Choosing N-representability conditions beyond P, Q and G: 6 electrons in 7 orbitals of GaN at 2.45 Å

GaN, with its nuclei 2.45 Å apart along z. We keep 6 electrons in 7 localized ROHF/def2-TZVP orbitals of the triplet, and freeze the other 32. Filled in the mean field: 1 = s(Ga), 2 = px(N). Half filled: 3 = σ(Ga–N), 4 = py(N). Empty: 5 = px(Ga), 6 = py(Ga), 7 = σ*(Ga–N).

H = Σ h_pq E_pq + ½ Σ (pq|rs)(E_pq E_rs − δ_qr E_ps), where E_pq = a_p†a_q + b_p†b_q, and a and b annihilate up and down electrons. Our bounds are for this finite model, defined by these rounded integrals, with h_pq = h_qp, (pq|rs) = (qp|rs) = (rs|pq) and all others zero. Repulsion integrals under 3 were replaced by their mean field. All energies are in millihartree.
h11 = −1691, h22 = −2257, h33 = −2327, h44 = −2361, h55 = −1425, h66 = −1368, h77 = −1572, h13 = −169, h17 = −139, h25 = 254, h37 = 255, h46 = 129
(11|11) = 380, (11|22) = 201, (11|33) = 218, (11|44) = 196, (11|55) = 317, (11|66) = 324, (11|77) = 310, (22|22) = 548, (22|33) = 505, (22|44) = 533, (22|55) = 237, (22|66) = 204, (22|77) = 298, (33|33) = 573, (33|44) = 542, (33|55) = 239, (33|66) = 216, (33|77) = 320, (44|44) = 638, (44|55) = 228, (44|66) = 207, (44|77) = 305, (55|55) = 304, (55|66) = 274, (55|77) = 278, (66|66) = 314, (66|77) = 275, (77|77) = 323
(12|12) = 4, (13|13) = 17, (15|15) = 64, (16|16) = 68, (17|17) = 52, (23|23) = 27, (24|24) = 28, (25|25) = 42, (27|27) = 11, (34|34) = 30, (35|35) = 6, (36|36) = 4, (37|37) = 67, (45|45) = 3, (46|46) = 15, (47|47) = 10, (56|56) = 17, (57|57) = 18, (67|67) = 18
(11|13) = −17, (11|25) = 29, (11|37) = 44, (11|46) = 15, (22|13) = 45, (22|17) = 33, (22|25) = −106, (22|37) = −106, (22|46) = −53, (33|13) = 50, (33|17) = 32, (33|25) = −93, (33|37) = −122, (33|46) = −53, (44|13) = 49, (44|17) = 33, (44|25) = −106, (44|37) = −122, (44|46) = −70, (55|13) = −4, (55|17) = 14, (55|25) = 14, (55|37) = 17, (55|46) = 4, (66|13) = −7, (66|17) = 13, (66|25) = 18, (66|37) = 27, (66|46) = 13, (77|13) = 12, (77|17) = 21, (77|25) = −10, (77|37) = −5, (77|46) = −6
(12|15) = 15, (12|23) = 4, (12|57) = 5, (13|17) = 23, (13|25) = −13, (13|37) = −16, (13|46) = −6, (14|16) = 8, (14|34) = 4, (14|67) = 3, (15|27) = 7, (15|35) = −5, (15|57) = 10, (16|34) = 3, (16|36) = −5, (16|47) = 5, (16|67) = 11, (23|27) = −6, (23|35) = −7, (23|57) = 7, (24|26) = −4, (24|45) = −8, (24|56) = 3, (25|37) = 43, (25|46) = 21, (26|56) = 4, (27|35) = 4, (27|57) = 3, (34|36) = −4, (34|47) = −8, (34|67) = 5, (35|57) = 4, (36|67) = 5, (37|46) = 25

How cheaply can we bound the energy E of the lowest triplet to within 1.5? The variational 2-RDM (two-electron reduced density matrix) lower bound, or bootstrap, is a semidefinite program. Its unknowns are the one- and two-body moments (expectation values), and it minimizes ⟨H⟩ under conditions that the true state meets. The moments that it finds, the minimizer, need not be those of any state. They can be taken real, and averaged over spin rotations and the changes of orbitals' signs that leave H unchanged. For an open shell, averaging over rotations makes the program smaller but the bound weaker. We start with the sum rules ⟨N⟩ = 6, ⟨E_pq N⟩ = 6⟨E_pq⟩ and ⟨S²⟩ = 2, and with ⟨O†O⟩ ≥ 0 for every O that removes two electrons (the P condition), adds two (Q) or moves one (G). At each step we try further conditions, going on to larger ones, up to a limit, if none gains much. We shortlist them by their results, and from that list keep the cheapest that meets the target, or else the cheapest that gains at least half as much as the best.

For orbital 1, say, α1 = a1†a1, β1 = b1†b1, α1′ = 1 − α1, n1 = E11, m1 = 2 − n1, q1 = n1 − 1, S1 is its spin, and z1 and s1 project on zero and single occupation. A configuration lists the number of electrons in each orbital. The upper bound comes from a trial state, here the lowest triplet eigenvector, at −7575.29. Its main configurations, with their weights rounded down, are 2121000 88.8%, 2111001 4.8%, 2101002 1.5%, 0121020 1.0%, 0121200 0.89%, 2011101 0.78%. Numbers are computed in floating point unless they are called proved. Proved bounds are rounded outwards. Unproved energies and gains can be off by 1 in their last digit, as we round them so that they add up. Working uses the printed numbers, an expectation value given without working uses the unrounded moments, and a 0 may be a small number rounded.

Step 1. P, Q and G give −7599.59, which leaves a gap of 24.30. We show a few of the moments, rounded, in units of 10⁻³. We mostly pick ones that differ a lot from the trial state's, or that a test below depends on.
moment | meaning | trial state | minimizer
m3 | holes in σ(Ga–N) | 99 | 433
q2 | excess electrons in px(N) | −15 | 140
m1n5 | holes in s(Ga) times electrons in px(Ga) | 43 | 125
m1n7 | holes in s(Ga) times electrons in σ*(Ga–N) | 13 | 97
S2·S6 | spin correlation of px(N) and py(Ga) | 1 | −43
S4·S6 | spin correlation of py(N) and py(Ga) | 0 | −50
E52 | an electron from px(N) to px(Ga) | −103 | −3
Against the trial state, the minimizer changes the terms of H that move no electrons by +24.9. Among the others, it saves most on moving an electron from px(N) to px(Ga) (−9.6), then two electrons from px(N) and py(N) to px(Ga) and py(Ga) (−8.4), then a pair from s(Ga) to σ*(Ga–N) (−6.5).

To find the numbered tests, we scan thousands of simple inequalities at the minimizer, and pick a few that it breaks, favouring short ones with a large estimated gain. For contrast, we sometimes add one that it meets.

(1) The spin of py(Ga) can't pair fully with px(N) and py(N) at once. They have spin j ≤ 1, and its product with a spin ½ is at least −(j + 1)/2. So S6·(S2 + S4) ≥ −s6.
⟨s6 + S2·S6 + S4·S6⟩ = 59 + (−43) + (−50) = −34, which is impossible. The trial state gives 7.2. Mixing in 34/41.2 ≈ 83% of the trial state would repair it, so alone it can close at most that much of the gap.

(2) X = β5 + α6 + β7 − α1′ takes integer values, so X(X − 1) ≥ 0.
⟨½X(X − 1)⟩ = ⟨α1′ − α1′β5 − α1′α6 − α1′β7 + β5α6 + β5β7 + α6β7⟩ = 53 − 32 − 28 − 25 + 9 + 5 + 7 = −11, which is impossible. The trial state gives 3.9. So alone it can close at most 11/14.9 ≈ 74% of the gap.

Erdahl's T1 condition is ⟨O†O + OO†⟩ ≥ 0 for any sum O of products of three annihilators. The three-body terms cancel. T2 is like T1, but for products of a creator followed by two annihilators. T2′ extends T2 by letting each of its two squares add its own single annihilators, on any of the same orbitals, to O. Braces limit O to some orbitals. Three sets in braces give the orbitals for each of O's three factors. Doublet or quartet limits O to that spin. We can ask that a few orbitals have a positive reduced density matrix, with only the electron numbers and spins that the other orbitals can complete. Its higher moments are new unknowns, shared with any other condition on those orbitals. A triangle inequality says that the probabilities of an occupation pattern on three spin orbitals and of its opposite have a nonnegative sum.
A condition's cost is its number of Lagrange multipliers: one for an equation or inequality, and r(r + 1)/2 for each spin block with r rows, which makes 3724 for P, Q and G. Its least eigenvalue is that of its matrix at the current minimizer, in the moments' units, with a row for each distinct product of operators. Its gain is the rise in the bound when we add it and solve again. A density matrix has a row for each allowed state. Higher moments are chosen to make the least eigenvalue as large as possible, even where kept conditions share them.
To search for good orbitals for a type of condition, we estimate the gains of many choices, solve with up to three of the most promising, and list the best. Other candidates may just take the orbitals of a numbered test. In all we solve with 27 conditions, and list 12. From a long list like this one we also drop some at random, but never the best of all.
condition | cost | least eigenvalue | gain
(1) alone | 1 | – | 0.11
(2) alone | 1 | – | 0.29
quartet T2 on {1,3,7} | 45 | −12 | 0.73
density matrix of {1,3,7} | 104 | −1.2 | 2.61
density matrix of {2,4,6} | 104 | −1.3 | 0.42
T2′ on {1,7}†{1,3}{3,7} | 231 | −11 | 0.81
T2 on {1,3,7}†{1,3}{1,7} | 276 | −12 | 0.92
density matrices of {1,2,3}, {1,3,7}, {3,4,7} and {3,5,7} | 416 | −1.6 | 4.07
all triangle inequalities | 728 | −15 | 0.56
T1 on {1,2,3,5,7} | 875 | −31 | 2.96
density matrix of {2,4,5,6} | 878 | −0.65 | 3.31
T2 on {1,7}†{1,2,4}{2,4,5,6} | 991 | −17 | 0.92
We keep the density matrix of {1,3,7}, and the gap falls to 21.69.

Step 2.
moment | meaning | trial state | minimizer
m3 | holes in σ(Ga–N) | 99 | 442
q2 | excess electrons in px(N) | −15 | 147
m1q2 | holes in s(Ga) times excess electrons in px(N) | 1 | −42
S2·S3 | spin correlation of px(N) and σ(Ga–N) | 12 | 65
E52 | an electron from px(N) to px(Ga) | −103 | −3

(3) Let F be the part of H on s(Ga) and px(N), with the mean field of electrons outside (2 in orbital 3, 1 in orbital 4), which makes h11 = −1076, h22 = −755 and h12 = 0.
Diagonalizing it for each number of electrons and spin that can occur there, and rounding down to eighths, shows that F is at least: (0, 0) 0, (1, ½) −1076, (2, 0) −1772.125, (2, 1) −1634, (3, ½) −2129, (4, 0) −1938.
With X = n1 + n2 − 3 and T = S1 + S2, it follows that F ≥ L = −2306 + 84 X + 284 X² + 236 T². This is a subsystem constraint.
As plain numbers, the minimizer has ⟨F⟩ = −2022.61, ⟨X⟩ = 0.0497, ⟨X²⟩ = 0.4341 and ⟨T²⟩ = 0.6287, so ⟨F − L⟩ = −2022.61 + 2306 − 84(0.0497) − 284(0.4341) − 236(0.6287) ≈ 7.56, so it holds. The trial state gives 16.32.

(4) This tests the amplitude for moving two electrons from σ(Ga–N) and px(Ga) to px(N) and σ*(Ga–N) with the T1 operators u = a2b2a7, v = a2b3a5 and w = b2a3a5, writing (u,v) for ⟨u†v + vu†⟩.
(u,u) = ⟨α2β2α7 + α2′β2′α7′⟩ = ⟨1 − α2 − β2 − α7 + α2β2 + α2α7 + β2α7⟩ = 1000 − 573 − 573 − 53 + 156 + 26 + 27 = 10
(v,v) = ⟨α2β3α5 + α2′β3′α5′⟩ = ⟨β3′ − α2β3′ + α2α5 − β3′α5⟩ = 221 − 169 + 3 − 23 = 32
(w,w) = ⟨β2α3α5 + β2′α3′α5′⟩ = ⟨α3′ − β2α3′ + β2α5 − α3′α5⟩ = 221 − 169 + 25 − 19 = 58
(u,v) = ⟨a7†b2†b3a5⟩ = −11
(u,w) = ⟨−a2†a7†a5a3⟩ = 27
(v,w) = ⟨−a2†b3†b2a3⟩ = 43
For O = u + v − w, (O,O) = 10 + 32 + 58 + 2(−11) − 2(27) − 2(43) = −62, which is impossible. The trial state gives 35.

(5) An orbital that is empty or doubly occupied acts as a spin ½ (Anderson's pseudospin), which adding a pair flips. W = ¼[(n1 − 1)(n2 − 1) + (E12² + E21²)] is a product of the pseudospins of s(Ga) and px(N). It is ¼ or −¾ if neither is singly occupied, and otherwise 0. So W ≤ ¼(1 − s2).
⟨¼(1 − s2) − W⟩ = ⟨¼ − ¼ q2 − ¼ s2 + ¼ m1q2 − ½ E21²⟩ = 250 − ¼(147) − ¼(835) + ¼(−42) − ½(4) = −8, which is impossible. The trial state gives 12.4. So alone it can close at most 8/20.4 ≈ 39% of the gap.

We solve with 19 conditions, and list 12.
condition | cost | least eigenvalue | gain
(5) alone | 1 | – | 0.06
(4) with any coefficients | 6 | −22 | 0.66
density matrix of {1,2} | 15 | −3.8 | 0.06
T2′ on {1}†{2,4}{2,4,5,6} | 268 | −18 | 0.61
quartet T2 on {2,4,5,6} | 300 | −19 | 0.43
density matrices of {1,2,3}, {1,3,7}, {3,4,7} and {3,5,7} | 416 | −1.6 | 1.46
T2 on {1,7}†{2,5}{1,3,4,6} | 664 | −16 | 0.90
all triangle inequalities | 728 | −12 | 0.23
T1 on {1,2,3,5,7} | 875 | −29 | 2.00
density matrix of {1,5,6,7} | 878 | −0.33 | 2.74
density matrices of {1,2,4,5} and {1,5,6,7} | 1756 | −0.42 | 4.21
quartet T2 on {1,2,5,6}†{1,4,5,6,7}{2,4,5,6,7} | 1830 | −16 | 0.71
We keep the density matrix of {1,5,6,7}, and the gap falls to 18.95.

Step 3.
moment | meaning | trial state | minimizer
m3 | holes in σ(Ga–N) | 99 | 426
q2 | excess electrons in px(N) | −15 | 131
S2·S6 | spin correlation of px(N) and py(Ga) | 1 | −45
S4·S6 | spin correlation of py(N) and py(Ga) | 0 | −59
E52 | an electron from px(N) to px(Ga) | −103 | −5

(6) W = 3 S4·S6 + S2·S6 vanishes unless py(Ga) has an unpaired electron. If only orbital 4 has one too, W ≥ −9/4, and if only 2 has, W ≥ −¾. If both have, W is 1 in the quartet and −1 ± ½√7 in the doublets. So, rounding down, W ≥ −(19/8) s6.
⟨(19/8) s6 + 3 S4·S6 + S2·S6⟩ = (19/8)(58) + 3(−59) + (−45) ≈ −84, which is impossible. The trial state gives 15.3. So alone it can close at most 84/99.3 ≈ 85% of the gap.

We solve with 19 conditions, and list 11.
condition | cost | least eigenvalue | gain
(6) alone | 1 | – | 0.24
(6) for every choice of orbitals | 210 | – | 0.41
T1 on {2,3,5,7} | 220 | −23 | 1.34
all triangle inequalities | 728 | −10 | 0.28
density matrices of {1,2,4,5} and {1,5,6,7} | 1756 | −0.46 | 1.47
T2 on {1,4,5,6,7}†{2,4}{2,4,5,6} | 2155 | −19 | 1.09
T2′ on {1,4,5,6}†{2,4,5}{2,4,6} | 2511 | −20 | 1.13
T1 on {2,3,4,5,6,7} | 2695 | −24 | 4.41
T2′ on {2,4,5,6} | 2928 | −20 | 1.38
quartet T2 on {1,4,5,6,7}†{1,3,4,5,6,7}{2,3,4,5,6,7} | 5565 | −20 | 1.89
T2 on {1,2,3,4,5,6,7}†{2,4,6}{4,5,6} | 5754 | −20 | 1.39
We keep T1 on {2,3,4,5,6,7}, and the gap falls to 14.54.

Step 4.
moment | meaning | trial state | minimizer
m3 | holes in σ(Ga–N) | 99 | 419
s2 | px(N) singly occupied | 981 | 800
z1 | s(Ga) empty | 24 | 41
S1·S2 | spin correlation of s(Ga) and px(N) | 0 | 18
E52 | an electron from px(N) to px(Ga) | −103 | −9
Against the trial state, the minimizer changes the terms of H that move no electrons by +26.3. Among the others, it saves most on moving an electron from px(N) to px(Ga) (−13.4), then two electrons from px(N) and py(N) to px(Ga) and py(Ga) (−6.2), then an electron from py(N) to py(Ga) (−4.3).

(7) The spin of px(N) can couple to s(Ga) only while that holds one electron, and S1·S2 is −¾ in a singlet and ¼ in a triplet. So S1·S2 ≤ ¼ s1.
⟨¼ s1 − S1·S2⟩ = ¼(16) − 18 = −14, which is impossible. The trial state gives 0.4.

We solve with 14 conditions, and list 9.
condition | cost | least eigenvalue | gain
(7) alone | 1 | – | 0.10
density matrices of {1,2,3,5} and {2,4,5,6} | 1756 | −0.65 | 2.65
T1 on {1,2,3,5,6,7} | 2695 | −21 | 0.79
quartet T2 on {1,2,3,4,5,7} | 4095 | −13 | 0.73
quartet T2 on {1,4,5,6,7}†{1,3,4,5,6,7}{2,3,4,5,6,7} | 5565 | −11 | 0.49
T2 on {1,2,4,5,6}†{2,5}{1,2,3,4,5,6} | 6085 | −23 | 0.64
all of T1 | 6958 | −21 | 2.14
T2 on {1,2,4,5,6}†{1,2,4,6}{1,2,3,4,5,6} | 15365 | −23 | 1.01
T2′ on {1,2,4,5,6,7}†{1,2,3,4,6}{1,2,3,5,7} | 40485 | −32 | 5.62
We keep T2′ on {1,2,4,5,6,7}†{1,2,3,4,6}{1,2,3,5,7}, and the gap falls to 8.92.

We stop here, as the conditions have grown too costly.

These four additions cost 44162, and fall short of the target. Leaving out each addition in turn would lose 0.36, 0.58, 1.70 and 5.62. For comparison, P, Q and G would leave 16.16 with all of T1 at a cost of 6958, or 4.67 with all of T2′ at a cost of 74781.

For the member of the multiplet with Sz = S, which S₊ annihilates, instead of the average over rotations, P, Q and G alone would cost 10675 and leave an energy gap of 12.65.

For the conditions that we kept, the Lagrange multipliers write H as a constant plus terms with nonnegative expectation values (a sum-of-squares certificate, too long to print). Rounding them and the trial state, checking in exact arithmetic and rounding the result outwards proves −7584.22 ≤ E ≤ −7575.29.
Evaluating the certificate in the trial state shows where the remaining gap is, rounded so as to add up: 0.60 in P, 0.77 in Q, 2.82 in G, 0.18 in the density matrix of {1,3,7}, 0.67 in the density matrix of {1,5,6,7}, 0.71 in T1 on {2,3,4,5,6,7} and 3.17 in T2′ on {1,2,4,5,6,7}†{1,2,3,4,6}{1,2,3,5,7}.